Where the heavier nuclei go in He₂H₃⁶⁺ as a piece of the body-centred cubic lattice

Sites 1–5 are fixed at (0,0,1), (0,0,3), (1,1,0), (1,1,2) and (1,1,4), in units of 1.8/√3. Arrangement I has He on 1 and 2; II has He on 1 and 3; III has He on 1 and 4; IV has He on 1 and 5; V has He on 3 and 4; VI has He on 3 and 5. The other sites hold protons. An electron in ℝ³ has H = −½Δ − Σ Zᵢ/rᵢ in atomic units, Zᵢ being the 5 charges and rᵢ its distances to them. How do I, II, III, IV, V and VI rank by the ground energy E, and by E + U with the nuclear repulsion U?

Bounds are rounded outwards (lower ones down, upper ones up). Differences and the percentage come from the printed bounds.

First, each one's point group, its repulsion, and the upper bound from an atomic orbital exp(−Zᵢrᵢ) on the best site:
I (C₂v): U = 8/1.8 + 6/√4.32 + 4/√11.88 + 1/√17.28 is in [8.73227, 8.73228]. Site 1 feels the potential 2/1.8 + 2/2.08 + 1/3.45 ≈ 2.36, and gives E ≤ −4.35.
II (Cs): U = 8/1.8 + 5/√4.32 + 4/√11.88 + 2/√17.28 is in [8.49171, 8.49172]. Site 1 feels the potential 3/1.8 + 1/2.08 + 1/3.45 ≈ 2.44, and gives E ≤ −4.43.
III (Cs): U = 9/1.8 + 6/√4.32 + 3/√11.88 + 1/√17.28 is in [8.99770, 8.99771]. Site 4 feels the potential 3/1.8 + 2/2.08 ≈ 2.63, and gives E ≤ −4.62.
IV (Cs): U = 7/1.8 + 5/√4.32 + 5/√11.88 + 2/√17.28 is in [8.22628, 8.22629]. Site 1 feels the potential 2/1.8 + 1/2.08 + 2/3.45 ≈ 2.17, and gives E ≤ −4.16.
V (Cs): U = 7/1.8 + 7/√4.32 + 3/√11.88 + 2/√17.28 is in [8.60827, 8.60828]. Site 4 feels the potential 2/1.8 + 3/2.08 ≈ 2.55, and gives E ≤ −4.54.
VI (C₂v): U = 6/1.8 + 5/√4.32 + 4/√11.88 + 4/√17.28 is in [7.86172, 7.86173]. Site 3 feels the potential 1/1.8 + 1/2.08 + 1/3.45 + 2/4.16 ≈ 1.81, and gives E ≤ −3.80.

By Lieb's monotonicity theorem, E can't fall if none of the 10 distances shrinks. No matching of equal nuclei does that for any two of I, II, III, IV, V and VI.

Write E = −k²/2. Relative to −½Δ + k²/2, each k/rᵢ has the eigenvalue 1/n on the nth shell of Sturmians (hydrogen orbitals with exponent k) about its site. Raising these to 1/(N+1) past shell N can only strengthen the attraction, and dropping them only weaken it, so finite matrices enclose E (Birman–Schwinger). The table has these enclosures, and how many of the 15 pairs they order.
N | I | II | III | IV | V | VI | by E | by E+U | time
2 | [−6.76, −2.92] | [−6.79, −2.98] | [−6.79, −3.09] | [−6.73, −2.67] | [−6.76, −2.90] | [−6.73, −2.51] | 0 | 0 | 0.1 s
4 | [−4.97, −4.10] | [−5.02, −4.05] | [−5.12, −4.35] | [−4.80, −3.70] | [−4.96, −4.10] | [−4.68, −3.41] | 0 | 0 | 0.1 s
6 | [−4.71, −4.43] | [−4.73, −4.39] | [−4.92, −4.70] | [−4.43, −4.05] | [−4.73, −4.50] | [−4.19, −3.74] | 6 | 0 | 0.3 s
8 | [−4.65, −4.52] | [−4.67, −4.52] | [−4.868, −4.771] | [−4.34, −4.17] | [−4.68, −4.57] | [−4.06, −3.85] | 12 | 8 | 0.9 s
11 | [−4.619, −4.568] | [−4.630, −4.572] | [−4.846, −4.804] | [−4.298, −4.229] | [−4.652, −4.606] | [−3.998, −3.912] | 12 | 11 | 6.0 s

N = 11 leaves open I/II, I/V, II/V in E, and I/III, II/VI, IV/V, IV/VI in E + U. The ground state is invariant under its point group, and the same shells give a floor ρ under the second invariant level. So an invariant Gaussian trial function with variance σ² has Temple's E ≥ ⟨H⟩ − σ²/(ρ − ⟨H⟩).
I: 224 functions (9.1 s) give E ≤ ⟨H⟩ ≤ −4.599269 and σ² ≤ 0.000239; with ρ = −3.28, E(I) ≥ −4.599269 − 0.000239/1.319269 ≥ −4.59946.
II: 410 functions (15 s) give E ≤ ⟨H⟩ ≤ −4.607756 and σ² ≤ 0.000237; with ρ = −4, E(II) ≥ −4.607756 − 0.000237/0.607756 ≥ −4.60815.
III: 410 functions (16 s) give E ≤ ⟨H⟩ ≤ −4.829269 and σ² ≤ 0.000261; with ρ = −4.24, E(III) ≥ −4.829269 − 0.000261/0.589269 ≥ −4.82972.
IV: 410 functions (17 s) give E ≤ ⟨H⟩ ≤ −4.270659 and σ² ≤ 0.000161; with ρ = −3.99, E(IV) ≥ −4.270659 − 0.000161/0.280659 ≥ −4.27124.
V: 410 functions (16 s) give E ≤ ⟨H⟩ ≤ −4.633452 and σ² ≤ 0.000231; with ρ = −4.07, E(V) ≥ −4.633452 − 0.000231/0.563452 ≥ −4.63387.
VI: 224 functions (8.8 s) give E ≤ ⟨H⟩ ≤ −3.962038 and σ² ≤ 0.000141; with ρ = −3.33, E(VI) ≥ −3.962038 − 0.000141/0.632038 ≥ −3.96227.

With the best bounds above, the differences in E are V − III in [0.19539, 0.19627], II − V in [0.02530, 0.02612], I − II in [0.00829, 0.00889], IV − I in [0.32802, 0.32881] and VI − IV in [0.30838, 0.30921]. So III < V < II < I < IV < VI. The widest enclosure is 0.067% of the least difference between III and VI, 0.866999. Despite a smaller U, II binds the electron better than I and V binds the electron better than I. The differences in E + U are VI − II in [0.01548, 0.01614], IV − VI in [0.05534, 0.05619], V − IV in [0.0187, 0.0198], I − V in [0.15798, 0.15862] and III − I in [0.03496, 0.03564]. So II < VI < IV < V < I < III. II beats IV and II beats VI in spite of more repulsion.